Three quarks of masses 1, 1 and 5 with linear forces alone

In the 3D continuum (ħ = 1), with no exchange symmetry imposed, H = p₁²/2 + p₂²/2 + p₃²/10 + Σ rᵢⱼ. Bound the lowest energy E at zero total momentum.

Final and intermediate bounds are rounded outwards (lower ones down, upper ones up), with their coefficients rounded in the safe direction. Gaps come from the printed numbers.

1. Sharing the kinetic energy. Each of these momenta is conjugate to its pair's separation, and is squared using p₁ + p₂ + p₃ = 0:
k₁₂ = p₁/2 − p₂/2, k₁₂² = p₁²/2 + p₂²/2 − p₃²/4
k₁₃ = 2p₁/3 − p₃/3, k₁₃² = 2p₁²/3 − 2p₂²/9 + p₃²/3
k₂₃ = 2p₂/3 − p₃/3, k₂₃² = −2p₁²/9 + 2p₂²/3 + p₃²/3
The kinetic energy is at least 0.65k₁₂² + 0.393k₁₃² + 0.393k₂₃², term by term:
p₁²: (1/2)·0.65 + (2/3)·0.393 − (2/9)·0.393 ≤ 1/2
p₂²: (1/2)·0.65 − (2/9)·0.393 + (2/3)·0.393 ≤ 1/2
p₃²: −(1/4)·0.65 + (1/3)·0.393 + (1/3)·0.393 ≤ 0.1

2. The pairs. H is at least the sum of three pair Hamiltonians, each its ak² plus its potential. If φu > 0 and Q = r(h − ε)(φu)/φ ≥ 0, then h ≥ ε, by Barta's inequality. The polynomial u is the series solution of Q = 0, cut off and rounded down.
As 0.65 ≥ 1/1.54, pair 12 is at least h/1.54, with h = −∇² + 1.54r.
ε = 3.03, φ = exp(−2.2r): Q = −ru″ − (2 − 4.4r)u′ + (4.4 − 7.87r + 1.54r²)u.
Then u = 1 + 2.2r + 1.91r² + 0.786r³ gives Q ≥ 0.03r + 0.006r² + 2.189r³ − 3.245r⁴ + 1.210r⁵ ≥ 0, as 3.245² ≤ 4·2.189·1.210.
As 0.393 ≥ 1/2.55, pairs 13 and 23 are each at least h/2.55, with h = −∇² + 2.55r.
ε = 4.24, φ = exp(−2.6r): Q = −ru″ − (2 − 5.2r)u′ + (5.2 − 11r + 2.55r²)u.
Then u = 1 + 2.6r + 2.67r² + 1.30r³ gives Q ≥ 0.02r + 0.002r² + 4.3r³ − 7.492r⁴ + 3.315r⁵ ≥ 0, as 7.492² ≤ 4·4.3·3.315.
So E ≥ 3.03/1.54 + 4.24/2.55 + 4.24/2.55 ≥ 5.293.

3. A Gaussian. Take ψ = exp(−(r₁₂² + 2r₁₃² + 2r₂₃²)/2), and read its coefficients as conductances, with Laplacian
L = [3, −1, −2; −1, 3, −2; −2, −2, 4].
With node 3 grounded, its inverse is [3, 1; 1, 3]/8.
The resistances Rᵢⱼ are 4 (12), 3 (13) and 3 (23), over 8. Each component of rᵢⱼ has the variance Rᵢⱼ/2, so ⟨r⟩ = 2√(R/π) and ⟨1/r⟩ = 2/√(πR), while ⟨pᵢ²⟩ = 3Lᵢᵢ/2. The kinetic energy is (3/4)(3 + 3 + 4/5) = 5.1, and Σ⟨r⟩ = 2(√4 + √3 + √3)/√(8π) ≤ 2.1799.

4. The upper bound. Stretching that state by t gives ⟨H⟩ ≤ 5.1/t² + 2.1799t. At t = 1.67, E ≤ 5.470.

Result: 5.293 ≤ E ≤ 5.470. The gap is 9.7% of the trial state's kinetic energy, 5.1/1.67² ≈ 1.83. Exact pair levels, which guided each ε, would give 5.447, and a basis of Gaussians gives 5.457 (both uncertified).

Second case. With no exchange symmetry imposed, H = p₁²/2 + p₂²/2 + p₃²/10 + Σ (rᵢⱼ − 1/(10rᵢⱼ)).

1. Sharing the kinetic energy. As in the last case.

2. The pairs.
As 0.65 ≥ 1/1.54, pair 12 is at least h/1.54, with h = −∇² − 0.154/r + 1.54r.
ε = 2.88, φ = exp(−2.3r): Q = −ru″ − (2 − 4.6r)u′ + (4.446 − 8.17r + 1.54r²)u.
Then u = 1 + 2.22r + 1.98r² + 0.868r³ gives Q ≥ 0.006 + 0.03212r + 0.00568r² + 3.079r³ − 4.043r⁴ + 1.336r⁵ ≥ 0, as 4.043² ≤ 4·3.079·1.336.
As 0.393 ≥ 1/2.55, pairs 13 and 23 are each at least h/2.55, with h = −∇² − 0.255/r + 2.55r.
ε = 3.94, φ = exp(−2.7r): Q = −ru″ − (2 − 5.4r)u′ + (5.145 − 11.23r + 2.55r²)u.
Then u = 1 + 2.57r + 2.64r² + 1.31r³ gives Q ≥ 0.005 + 0.03065r + 0.0637r² + 4.868r³ − 7.980r⁴ + 3.340r⁵ ≥ 0, as 7.980² ≤ 4·4.868·3.340.
So E ≥ 2.88/1.54 + 3.94/2.55 + 3.94/2.55 ≥ 4.960.

3. A Gaussian. Take ψ = exp(−(r₁₂² + 2r₁₃² + 2r₂₃²)/2), and read its coefficients as conductances, with Laplacian
L = [3, −1, −2; −1, 3, −2; −2, −2, 4].
With node 3 grounded, its inverse is [3, 1; 1, 3]/8.
The resistances Rᵢⱼ are 4 (12), 3 (13) and 3 (23), over 8. The kinetic energy is (3/4)(3 + 3 + 4/5) = 5.1, Σ⟨1/r⟩ = 2√(8/π)·(1/√4 + 1/√3 + 1/√3) ≥ 5.2810, and Σ⟨r⟩ = 2(√4 + √3 + √3)/√(8π) ≤ 2.1799.

4. The upper bound. Stretching that state by t gives ⟨H⟩ ≤ 5.1/t² + 2.1799t − 0.5281/t. At t = 1.62, E ≤ 5.149.

Result: 4.960 ≤ E ≤ 5.149. The gap is 9.7% of the trial state's kinetic energy, 5.1/1.62² ≈ 1.94. Exact pair levels would give 5.117, and a basis of Gaussians gives 5.130 (both uncertified).